Can H₇⁶⁺ as a piece of the triangular lattice hold together at any size?

Nuclei 1–7, each of charge 1, are fixed in the xy plane at (0,0), (0,4), (1,1), (1,3), (2,2), (4,2) and (6,2), with x in units of 0.5a and y in units of 0.5a√3. An electron in ℝ³, at distances r₁, …, r₇ from them, has H = −½Δ − 1/r₁ − … − 1/r₇ in atomic units. Does its ground energy E(a), plus the nuclear repulsion, ever fall below hydrogen's −0.5? If the charges are multiplied by t, below which t* does some size fall under the scaled atom's −0.5t²?

Bounds are rounded outwards (lower ones down, upper ones up), with coefficients of −1/a² rounded up and sizes after "up to" rounded down. The gap comes from the printed bounds.

The point group D₃h makes the sites within {1,2,7} and {3,4,6} equivalent. The repulsion is u/a with u = 6/1 + 3/1.73 + 3/2 + 6/2.65 + 3/3.46, which with exact distances is between 12.3 and 12.4. So H₇⁶⁺ can be bound only where B = a(−0.5 − E) exceeds u.

Large a. For any vector field F, ‖∇ψ + Fψ‖² ≥ 0 shows that E is above the least value of W = potential + ½div F − ½F². Take F radial, of size Z(1 − r²/(0.5a)²), within 0.5a of each nucleus Z, and zero elsewhere. There the other charges Z′, at distances xa, attract by at most Φ/a + Gr/a², with Φ = Σ Z′/x and G = Σ Z′/(x(x − 0.5)). So W ≥ −Z²/2 − Φ/a − Gr/a² + (Z²r²/2 − 2Zr)/(0.5a)². Minimizing over r leaves −Z²/2 − Φ/a − (2 + 0.25G/Z)²/(0.5a²). Outside, W is harmonic, and it jumps up on leaving a sphere, so it is no lower. With exact distances and Φ and G rounded up, E is above the least of these:
site 1: Φ = 1/1 + 1/2 + 2/2.65 + 2/3.46 ≈ 2.84 and G = 1/(1×0.5) + 1/(2×1.5) + 2/(2.65×2.15) + 2/(3.46×2.96) ≈ 2.89, giving −0.5 − 2.84/a − 14.9/a²;
site 3: Φ = 2/1 + 2/1.73 + 2/2.65 ≈ 3.92 and G = 2/(1×0.5) + 2/(1.73×1.23) + 2/(2.65×2.15) ≈ 5.29, giving −0.5 − 3.92/a − 22.1/a²;
site 5: Φ = 3/1 + 3/2 ≈ 4.5 and G = 3/(1×0.5) + 3/(2×1.5) ≈ 7, giving −0.5 − 4.5/a − 28.2/a².

Small a. E rises with a (Lieb–Simon) from the united atom's −24.5, so B ≤ u up to a = 12.3/24 ≥ 0.51. Birman–Schwinger floors carry that on. They keep 3 shells of Sturmians a site, and overstate the attraction by giving all later shells the next one's strength, 1/4:
E(0.51) ≥ −7.6 covers a ≤ 12.3/7.1, so up to 1.7.
E(1.7) ≥ −3.67 covers a ≤ 12.3/3.17, so up to 3.8.
From 3.8 on, the large-a formula gives B ≤ 12.0 ≤ 12.3. So no size of this H₇⁶⁺ is bound. With 1 and 2 shells the steps only get to 1.6 and 3. It takes 2 steps with 3 shells (20 ms) and 2 steps with 4 shells (30 ms).

Charges times t, at size a/t, have t² times the energy and t³ times the repulsion, so t* = sup B/u. (Below it the cluster beats one atom and bare nuclei, though it may still break up in other ways.) The floors below use 16 shells, or where starred Neumann bracketing with a sphere around each nucleus. Between rows E rises, and a²E lies above its chord, being a minimum of functions linear in a. That gives a ceiling on B throughout the stretch from the row before. The last column, from Gaussians, is uncertified.
a | E ≥ | B ≤ | B ≤, throughout | B ≈
0.5 | −7.604 | 3.56 | 3.81 | 3.55
1 | −4.681 | 4.19 | 4.19 | 4.18
1.5 | −3.456 | 4.44 | 4.44 | 4.43
2 | −2.772 | 4.55 | 4.55 | 4.54
2.5 | −2.336 | 4.59 | 4.60 | 4.58
3 | −2.034 | 4.61 | 4.61 | 4.59
4 | −1.648 | 4.60 | 4.64 | 4.56
5 | −1.420 | 4.60 | 4.63 | 4.53
6 | −1.274 | 4.65 | 4.66 | 4.51
8 | −1.107 | 4.86 | 4.87 | 4.50
10 | −1.022 | 5.22 | 5.22 | 4.50
12 | −0.9769 | 5.73 | 5.73 | 4.50
15 | −0.9182* | 6.28 | 6.28 | 4.50
20 | −0.7928* | 5.86 | 6.30 | 4.50
Beyond 20, the large-a formula gives B ≤ 5.91. At a = 2.5 a Sturmian trial function has E ≤ −2.327, so B reaches 4.56. The ceiling 6.3 comes from 15 ≤ a ≤ 20, where B is really about 4.50, so most of the slack there is in the floors. So 4.56/12.4 ≤ t* ≤ 6.3/12.3, or t* is in [0.367, 0.513], a gap of 40% of the lower end.